Sturmian bounds for HeH₇⁸⁺ as a piece of the face-centred cubic lattice

Nuclei 1–8, of charges 1, 1, 1, 1, 2, 1, 1, 1, are fixed at (0,0,2), (0,1,1), (0,2,2), (1,0,1), (1,1,0), (1,1,2), (2,0,2) and (2,2,2), in units of 0.8/√2. An electron in ℝ³, at distances r₁, …, r₈ from them, has H = −½Δ − 1/r₁ − 1/r₂ − 1/r₃ − 1/r₄ − 2/r₅ − 1/r₆ − 1/r₇ − 1/r₈ in atomic units. We enclose its ground energy E.

Bounds are rounded outwards (lower ones down, upper ones up), and the ratios Mv/v up for E's lower bound and down for its upper one. Gaps and percentages of −E come from the printed bounds.

The point group Cs makes the sites within {2,4} and {3,7} equivalent. The table gives the distances Rᵢⱼ, the potential of the other charges Zⱼ, and ⟨H⟩ (rounded up) in each nucleus's own 1s orbital. Distances, overlaps and matrices are shown rounded, but used unrounded.
site | to 1 | to 2 | to 3 | to 4 | to 5 | to 6 | to 7 | to 8 | Σ Zⱼ/Rᵢⱼ | 1s energy
1 | 0 | 0.8 | 1.13 | 0.8 | 1.39 | 0.8 | 1.13 | 1.6 | 7.59 | −6.04
2 | 0.8 | 0 | 0.8 | 0.8 | 0.8 | 0.8 | 1.39 | 1.39 | 8.94 | −6.50
3 | 1.13 | 0.8 | 0 | 1.39 | 1.39 | 0.8 | 1.6 | 1.13 | 7.06 | −5.86
5 | 1.39 | 0.8 | 1.39 | 0.8 | 0 | 1.13 | 1.39 | 1.39 | 6.27 | −7.93
6 | 0.8 | 0.8 | 0.8 | 0.8 | 1.13 | 0 | 0.8 | 0.8 | 9.27 | −6.65
8 | 1.6 | 1.39 | 1.13 | 1.39 | 1.39 | 0.8 | 1.13 | 0 | 6.53 | −5.68
Site 5 gives E ≤ −7.93, and merging all 9 units of charge gives E ≥ −40.5.

In the inner product of −½Δ + k²/2, k/rᵢ = Σₙ Pᵢₙ/n, where Pᵢₙ projects on the n² Sturmians of shell n about site i (hydrogen orbitals, all with exponent k). So H ≥ −k²/2 exactly when K = Σ ZᵢPᵢₙ/n is at most k (Birman–Schwinger). Past shell N, replacing 1/n by 1/(N+1) raises K and gives a lower bound on E, while replacing it by 0 gives an upper bound. As Σₙ Pᵢₙ = 1, either leaves a finite matrix.

For N = 1, K ≤ 4.5 + ½Σ ZᵢPᵢ₁, and that sum's nonzero eigenvalues are those of Mᵢⱼ = S(Rᵢⱼ)Zⱼ, with the overlap S(R) = (1+kR)e^(−kR). For a positive v, the top one lies between the least and greatest (Mv)ᵢ/vᵢ (Collatz–Wielandt). At k = 5.6, S(0.8) = 0.062, S(1.13) = 0.013, S(1.39) = 0.0037 and S(1.6) = 0.0013. Here are M, with its columns summed over equivalent sites, and a v:
M | 1 | 2,4 | 3,7 | 5 | 6 | 8 | v | Mv/v
1 | 1 | 0.124 | 0.026 | 0.007 | 0.062 | 0.001 | 1 | 1.222
2 | 0.062 | 1.062 | 0.066 | 0.124 | 0.062 | 0.004 | 1 | 1.381
3 | 0.013 | 0.066 | 1.001 | 0.007 | 0.062 | 0.013 | 1 | 1.163
5 | 0.004 | 0.124 | 0.007 | 2 | 0.013 | 0.004 | 1 | 2.153
6 | 0.062 | 0.124 | 0.124 | 0.026 | 1 | 0.062 | 1 | 1.399
8 | 0.001 | 0.007 | 0.026 | 0.007 | 0.062 | 1 | 1 | 1.105
So K ≤ 4.5 + 2.153/2 ≤ 5.6, and E ≥ −15.68.
For the upper bound, K ≥ Σ ZᵢPᵢ₁. At k = 2.85, S(0.8) = 0.335, S(1.13) = 0.168, S(1.39) = 0.095 and S(1.6) = 0.058. Here are M, with its columns summed over equivalent sites, and a v:
M | 1 | 2,4 | 3,7 | 5 | 6 | 8 | v | Mv/v
1 | 1 | 0.671 | 0.336 | 0.191 | 0.335 | 0.058 | 5 | 2.950
2 | 0.335 | 1.335 | 0.431 | 0.671 | 0.335 | 0.095 | 7 | 2.916
3 | 0.168 | 0.431 | 1.058 | 0.191 | 0.335 | 0.168 | 4 | 3.033
5 | 0.095 | 0.671 | 0.191 | 2 | 0.168 | 0.095 | 8 | 2.903
6 | 0.335 | 0.671 | 0.671 | 0.336 | 1 | 0.335 | 6 | 3.125
8 | 0.058 | 0.191 | 0.336 | 0.191 | 0.335 | 1 | 3 | 3.169
So K reaches 2.903 ≥ 2.85, and E ≤ −4.06125.

More shells, with k tuned, give these bounds in interval arithmetic. Only functions invariant under Cs are needed, as the ground state is positive.
N | functions | tail 9/(N+1) | lower | upper | gap/(−E) | time
1 | 6 | 9/2 | −15.2 | −4.2 | 116% | 20 ms
2 | 26 | 3 | −10.4 | −6.9 | 37% | 20 ms
3 | 68 | 9/4 | −9.66 | −8.73 | 9.8% | 20 ms
4 | 140 | 9/5 | −9.57 | −9.36 | 2.2% | 30 ms
6 | 406 | 9/7 | −9.529 | −9.485 | 0.46% | 0.1 s
8 | 888 | 1 | −9.520 | −9.500 | 0.21% | 0.6 s
10 | 1650 | 9/11 | −9.517 | −9.505 | 0.13% | 2.3 s
From N = 6 to 10 the gap falls like N^−2.5. The upper bound passes site 5's −7.93 by N = 3. An uncertified Ritz calculation in 389 Gaussians gives −9.512.

A cut only misprices the weight beyond it. Here, uncertified, are the N = 10 trial state's weights ⟨Pᵢₙ⟩ in percent, the Gaussians' ⟨1/rᵢ⟩ = −∂E/∂Zᵢ, and the same derivative of the N = 2 lower bound.
site | n=1 | 2 | 3 | 4 | 5 | n>5 | ⟨1/rᵢ⟩ | at N=2
1 | 10.7 | 33.5 | 38.8 | 13.3 | 1.4 | 2.3 | 1.20 | 1.38
2 | 27.0 | 46.1 | 23.1 | 2.2 | 0.7 | 0.9 | 1.60 | 1.78
3 | 6.0 | 24.2 | 39.6 | 23.2 | 4.1 | 2.9 | 1.04 | 1.29
5 | 22.8 | 33.5 | 31.0 | 11.0 | 0.9 | 0.8 | 1.45 | 2.77
6 | 28.1 | 43.2 | 22.6 | 3.6 | 1.1 | 1.4 | 1.59 | 1.58
8 | 3.2 | 16.5 | 36.6 | 31.6 | 8.4 | 3.7 | 0.919 | 1.23
So ⟨−½Δ⟩ ≈ −9.512 + 1.20 + 2×1.60 + 2×1.04 + 2×1.45 + 1.59 + 0.919 ≈ 2.4. Cutting only some sites from 8 shells to 2 drops the lower bound from −9.520 to −9.718 for {3,7} (2.1% of −E), −9.656 for {8} (1.4%), −9.597 for {5} (0.81%), −9.577 for {1} (0.60%), −9.553 for {2,4} (0.35%) and −9.545 for {6} (0.26%).